The total spin of the ground state of a Heisenberg magnet on a tetrahedron

Site i has spin sᵢ and spin vector Sᵢ (ħ = 1). How large can the total spin of a ground state be, and how much does a larger spin cost?
  (a) H = 2S₁·S₂ + 2S₁·S₃ + S₁·S₄ + S₂·S₃ + 2S₂·S₄ + 2S₃·S₄, with all spins 2
  (b) H = 2S₁·S₂ + 3S₁·S₃ + 3S₁·S₄ + 2S₂·S₃ + 3S₂·S₄ + 3S₃·S₄, with all spins 3/2

(a) First take the state with
  S₂ + S₃ (spin 4) and S₁ + S₄ (spin 4) coupled to spin 0, with scalar product −20
In a group of sites at its largest spin p, Sᵢ acts as sᵢ/p times the group's spin, and an inner bond gives sᵢsⱼ. This gives ⟨H⟩ = 2·(−5) + 2·(−5) + 4 + 4 + 2·(−5) + 2·(−5) = −32.

Over all pairs of a group with total spin S, Σ Sᵢ·Sⱼ = [S(S+1) − Σ sᵢ(sᵢ+1)]/2. Two groups of sites whose spins add up to p and q have, at total spin S, a scalar product of at least [S(S+1) − p(p+1) − q(q+1)]/2. When a block's field μ equals one of its allowed values of S, S(S+1)/2 − μS is least there. A multiplet of spin 1 or more has a member with Σᵢ Sᵢᶻ ≥ 1. On it, write H as the sum of the left sides in
  (S₁ + S₄)·(S₂ + S₃) − (S₁ + S₂ + S₃ + S₄)ᶻ ≥ (2 − 2·20)/2 − 1 = −20
  S₁·S₂ + S₁·S₃ + S₁·S₄ + S₂·S₃ + S₂·S₄ + S₃·S₄ − (S₁ + S₂ + S₃ + S₄)ᶻ ≥ (2 − 4·6)/2 − 1 = −12
  2Σᵢ Sᵢᶻ ≥ 2
The shared terms add up: 1 + 1 = 2 for S₁·S₂, S₁·S₃, S₂·S₄, S₃·S₄; −1 − 1 + 2 = 0 for S₁ᶻ, S₄ᶻ, S₂ᶻ, S₃ᶻ. So its energy is at least −30.

Every ground state therefore has spin 0, and reaching spin 1 costs at least −30 + 32 = 2. Numerically (uncertified) the two energies are −32.000 and −30.000, so that is all of the true cost.

(b) First take the state with
  the singlets S₁·S₃ = S₂·S₄ = −15/4
A bond between separate factors of the state gives ⟨Sᵢᶻ⟩⟨Sⱼᶻ⟩. This gives ⟨H⟩ = 3·(−15/4) + 3·(−15/4) = −45/2 = −22.5.

If the spins of two groups of sites add up to p ≥ q, the scalar product of their spin vectors is at least −q(p + 1). A multiplet of spin 1 or more has a member with Σᵢ Sᵢᶻ ≥ 1. On it, write H as the sum of the left sides in
  S₂·S₄ ≥ −(3/2)·(5/2) = −15/4
  2[S₁·S₂ + S₁·S₃ + S₁·S₄ + S₂·S₃ + S₂·S₄ + S₃·S₄ − (S₁ + S₂ + S₃ + S₄)ᶻ] ≥ 2[(2 − 4·(15/4))/2 − 1] = −15
  S₁·S₃ + S₁·S₄ + S₃·S₄ ≥ (3/4 − 3·(15/4))/2 = −21/4
  2Σᵢ Sᵢᶻ ≥ 2
Here 1 + 2 = 3 for S₂·S₄; 2 + 1 = 3 for S₁·S₃, S₁·S₄, S₃·S₄; −2 + 2 = 0 for S₁ᶻ, S₂ᶻ, S₃ᶻ, S₄ᶻ. So its energy is at least −22.

Every ground state therefore has spin 0, and reaching spin 1 costs at least −22 + 45/2 = 1/2 = 0.5. Numerically the two energies are −22.500 and −21.000, so that is 33% of the true cost.